Casimir bounds for spins 1 and 2 on a wheel of 6 with spokes to alternate sites

Sites 1, 3, 5 have spin s = 2; sites 2, 4, 6, 7 have spin s = 1. H = Σ J Sᵢ·Sⱼ over 9 bonds:
J = 1 on 1–2, 1–6, 1–7, 2–3, 3–4, 3–7, 4–5, 5–6, 5–7
Bound E₀, the lowest of its 10,125 energies, by splitting H into solvable pieces.

Bounds are rounded outwards (lower ones down, upper ones up). Gaps, the slack and its shares come from the printed numbers.

If H is a sum of pieces, E₀ is at least the sum of their lowest eigenvalues. S(A) sums the spins on the sites A, so S(A)² = Σ s(s+1) + 2Σ Sᵢ·Sⱼ. Two such spins of sizes a and b, coupled to c (written a ⊗ b → c), have S(A)·S(B) = [c(c+1) − a(a+1) − b(b+1)]/2. Images are under the 6 symmetries generated by (2 6)(3 5) and (1 3)(4 6).

Minimizing each bond, E₀ ≥ −9×1×(2 + 1) = −27. That would need S₇·S(1,3,5) = −3×3 = −9, below its minimum −7.

A star is a site with some of its neighbours. A linear program shares the couplings among stars:
  S₇·S(1,3,5) ≥ −1×(6 + 1) = −7
  S₂·S(1,3) ≥ −1×(4 + 1) = −5; likewise S₄·S(3,5) and S₆·S(1,5)
So E₀ ≥ −7 − 3×5 = −22. Bicliques such as S(1,3)·S(2,7) gain nothing.

Any state's mean energy bounds E₀ from above. A collinear state with 2, 4, 6, 7 down satisfies every bond and gives −9×2 = −18. In a coupled state Sᵢ acts as gᵢS(A) (projection theorem), with g = 1 at first. Joining A to B adds the energy K times the product S(A)·S(B), where K = Σ J gᵢgⱼ over the bonds between them:
  Align S(1,3) to 4: g = 1/2.
  Align S(4,6,7) to 3: g = 1/3.
  S(1,3) with S₂, 4 ⊗ 1 → 3: product (12 − 20 − 2)/2 = −5, K = 2×1×(1/2) = 1, energy −5; g scales by (20 − 5)/12 = 5/4 and −1/4.
  S(1,2,3) with S₅, 3 ⊗ 2 → 5: product (30 − 12 − 6)/2 = 6, K = 0, energy 0; g scales by (12 + 6)/30 = 3/5 and 2/5.
  S(1,2,3,5) with S(4,6,7), 5 ⊗ 3 → 2: product (6 − 30 − 12)/2 = −18, K = 4×1×(1/3)×(3/8) + 3×1×(1/3)×(2/5) = 0.9, energy −16.2.
So E₀ ≤ −5 − 16.2 = −21.2, with S = 2.

method | certified E₀ | relative gap to −21.643
9 bonds | ≥ −27.000 | 25%
+ 19 stars | ≥ −22.000 | 1.6%
+ 3 bicliques | ≥ −22.000 | 1.6%
+ mixtures of S(A)², S(B)², S(A)·S(B) (<0.1 s) | ≥ −22.000 | 1.6%
SDP, ⟨O†O⟩ ≥ 0 for O linear in the spins (6 moments, <0.1 s) | ≥ −31.177 | 44%
SDP, O quadratic (56 moments, <0.1 s) | ≥ −21.676 | 0.15%
collinear | ≤ −18.000 | 17%
coupled | ≤ −21.200 | 2.0%
diagonalization (blocks ≤ 261, 0.1 s) | −21.644 to −21.643 | 0

Uncertified ⟨Sᵢ·Sⱼ⟩, averaged over images, in the ground state (coupled state in brackets): −2.46 (−2.38) on 1–2, −2.30 (−2.30) on 1–7. The last split's slack, −21.643 + 22 = 0.357, divides among its pieces by how far their means in that state (from unrounded correlations) exceed their minima:
piece | mean | minimum | share with images
S₂·S(1,3) | −4.911 | −5 | 75%
S₇·S(1,3,5) | −6.911 | −7 | 25%

Diagonalization finds S = 2 for the ground state. It puts other total spins, led by 3, above −19.400, so at least 2.243 higher.